Weighted clusters for the spin-1/2 XXZ model in a field on an eight-coordinated trigonal net, J = (1, 0.4), Δ = 0.5, h = 2

Spins 1/2 sit on an infinite eight-coordinated trigonal net. Its 3D cell has three sites (A1 to A3), and A2(0,−1,1) is A2 shifted by (0,−1,1) cells. Each cell's twelve bonds form two symmetry classes:
class 1, J₁ = 1: A1–A2, A1–A2(0,−1,1), A1–A3, A1–A3(1,−1,0), A2–A3, A2–A3(1,0,−1) (making sheets)
class 2, J₂ = 0.4: A1–A1(1,0,0), A1–A1(0,0,1), A2–A2(1,0,0), A2–A2(0,1,0), A3–A3(0,1,0), A3–A3(0,0,1) (making sheets)
H = Σ J (SˣᵢSˣⱼ + SʸᵢSʸⱼ + Δ SᶻᵢSᶻⱼ) − h Σ Sᶻᵢ counts each bond once, with Δ = 0.5, h = 2 and ħ = 1. Bound the ground-state energy per site, e.

Bounds are rounded outwards (lower ones down, upper ones up), and a tiny safety margin can shift even round values. Gaps and percentages come from the printed numbers.

Let t₁, t₂ be the means of ⟨SˣSˣ + SʸSʸ⟩ over each class, z₁, z₂ those of ⟨SᶻSᶻ⟩ over each class and m that of ⟨Sᶻ⟩ over the sites. Then e = 2t₁ + 0.8 t₂ + z₁ + 0.4 z₂ − 2m. Let each bond take the field (5/14)|J| from each end. One bond splits by its total Sᶻ, with levels −0.625, 0.375, −13/56, 27/56 in class 1; −0.25, 0.15, −13/140, 27/140 in class 2. Term by term, e ≥ −2 × 0.625 − 2 × 0.25 = −1.7500.

Any state bounds e from above. These repeat a unit along the given cell vectors, perhaps with commuting or disjoint gates on top, so that interval arithmetic can evaluate them on the infinite lattice.
optimized unit | repeated by | e ≤
six unentangled spins | (1,−1,0) (0,1,1) (0,1,−1) | −0.7625 + 10⁻⁶
six spins with 24 commuting gates exp(−iθSᶻSᶻ), one a bond, in local axes | (1,−1,0) (0,1,1) (0,1,−1) | −0.7819
two 12-site clusters | (2,0,0) (0,2,0) (0,0,2) | −0.7747
one 12-site cluster joined by four 3-site gates | (1,1,−2) (1,−1,0) (0,1,1) | −0.7801

For Anderson's cluster bound, spread one cell's total couplings, 6 for t₁, 2.4 for t₂, 3 for z₁, 1.2 for z₂ and −6 for m, over the matching terms in a cluster, to make an operator W. Averaged over its symmetry copies, ⟨W⟩ = 3e in the ground state, so e ≥ λ/3 for its lowest eigenvalue λ. The weights can be tuned, and other terms added with weights that cancel over equivalent places, since neither changes that average. These are six of 50 clusters tried with tuned weights, each the best trade-off of bound and simplicity in its size range, except V, picked as a weaker contrast:
I, a square with two of its 22 neighbours: A1, A2, A2(0,−1,0), A1(0,0,−1), A3, A3(1,−1,−1)
II, A1 with seven of its eight neighbours: A1, A3, A2, A2(0,−1,1), A3(1,−1,0), A1(0,0,−1), A1(0,0,1), A1(−1,0,0)
III, A1 with its eight neighbours: A1, A2, A3, A2(0,−1,1), A3(1,−1,0), A1(1,0,0), A1(−1,0,0), A1(0,0,1), A1(0,0,−1)
IV, A1 with its eight neighbours and three further sites: A1, A3, A2, A2(0,−1,1), A3(1,−1,0), A1(0,0,−1), A1(0,0,1), A1(−1,0,0), A1(1,0,0), A2(0,0,1), A3(1,0,0), A3(0,0,1)
V, a class-1 triangle with six of its 18 neighbours and three further sites: A1, A2, A3, A1(−1,0,0), A1(0,0,−1), A2(−1,0,0), A2(0,−1,0), A3(0,−1,0), A3(0,0,−1), A1(−1,0,−1), A2(−1,−1,0), A3(0,−1,−1)
VI, A1 with its eight neighbours and four further sites: A1, A3, A2, A2(0,−1,1), A3(1,−1,0), A1(0,0,−1), A1(0,0,1), A1(−1,0,0), A1(1,0,0), A2(0,0,1), A3(1,0,0), A3(0,0,1), A2(1,0,0)

The table has certified lower bounds on e, with the number of free weights in brackets. The gap is from a row's best bound to the best trial state's energy, relative to that energy's magnitude, 0.7819.
cluster | sites | bonds by class | equal weights | tuned weights | added pair terms | added three-site terms | gap | seconds
I | 6 | 6+2 | −1.0020 | −0.9005 (3) | none free | −0.8999 (4) | 15% | 0.4
II | 8 | 6+3 | −1.1573 | −0.8621 (21) | −0.8621 (43) | −0.8619 (178) | 10% | 0.8
III | 9 | 6+4 | −1.1690 | −0.8512 (4) | −0.8512 (6) | −0.8500 (7) | 8.7% | 1
IV | 12 | 11+7 | −1.0312 | −0.8338 (43) | −0.8250 (111) | not run | 5.5% | 11
V | 12 | 12+12 | −0.8742 | −0.8472 (3) | none free | −0.8467 (7) | 8.3% | 1
VI | 13 | 13+8 | −0.9805 | −0.8300 (26) | −0.8224 (56) | not run | 5.2% | 8
On VI, tuned weights close 76% of the gap from −0.9805 and added pair terms 3.8%.

Number the sites of V from 1 to 12. Each row's terms share its weight evenly.
for | terms | equal weight | mean in a ground state of that W | tuned weight
t₁ | 1–2, 1–3, 2–3, 10–11, 10–12, 11–12 | 3 | −0.162 | 3.8
t₁ | 4–6, 4–8, 5–7, 5–9, 6–9, 7–8 | 3 | −0.266 | 2.2
t₂ | 1–4, 1–5, 2–6, 2–7, 3–8, 3–9, 4–10, 5–10, 6–11, 7–11, 8–12, 9–12 | 2.4 | −0.051 | 2.4
z₁ | 1–2, 1–3, 2–3, 10–11, 10–12, 11–12 | 1.5 | −0.076 | 0.9
z₁ | 4–6, 4–8, 5–7, 5–9, 6–9, 7–8 | 1.5 | −0.063 | 2.1
z₂ | 1–4, 1–5, 2–6, 2–7, 3–8, 3–9, 4–10, 5–10, 6–11, 7–11, 8–12, 9–12 | 1.2 | −0.006 | 1.2
m | 1, 2, 3, 10, 11, 12 | −3 | 0.168 | −2.8
m | 4, 5, 6, 7, 8, 9 | −3 | 0.165 | −3.2
Equal weights let t₁ be −0.266 on 4–6 but −0.162 on the equivalent 1–2. Tuning gives these two terms the weights 0.37 and 0.63, and both means become −0.116 in a mixture of the tuned W's lowest states. For total Sᶻ = 1, 2, 3, 4, 5, W's lowest levels are −2.2803, −2.5374, −2.5421, −2.4795, −2.2500, and no other sector goes below the least of them. With these rounded weights, interval Cholesky factorization proves W ≥ −2.5422, so e ≥ −0.8474. The table's −0.8472 comes from a separate certificate, with the weights tuned to seven decimals.

The best lower bound is the table's entry for VI with added pair terms, whose certificate isn't printed. So −0.8224 ≤ e ≤ −0.7819, which is 0.0194 to 0.0599 below the unentangled state's −0.7625.
uncertified mean | optimum of cluster VI | best trial state | difference × coefficient in e
t₁ | −0.1032 | −0.0866 | 0.0332
t₂ | −0.1755 | −0.1646 | 0.0087
z₁ | 0.0387 | 0.0698 | 0.0311
z₂ | 0.0474 | 0.0750 | 0.0110
m | 0.2666 | 0.2884 | −0.0436
The last column adds up to 0.0404, which differs from cluster VI's gap of 0.0405 owing to rounding.

Retuning cluster IV, without added terms, at other values of h gives these bounds, beside some of its uncertified means:
h | e ≥ | m
0.5 | −0.5799 | 0.07
1 | −0.6351 | 0.14
1.5 | −0.7206 | 0.20
2.5 | −0.9811 | 0.33
3 | −1.1667 | 0.42
4 | −1.6501 | 0.50
Used as a trial state at another h, the original ground state has energy e + (−m)(h − 2), which can't be below that row's bound. Since e ≤ −0.7819, h = 3 gives m ≤ (−1.1667 + 0.7819)/(−1) ≤ 0.385 and h = 1 gives m ≥ (−0.6351 + 0.7819)/1 ≥ 0.146.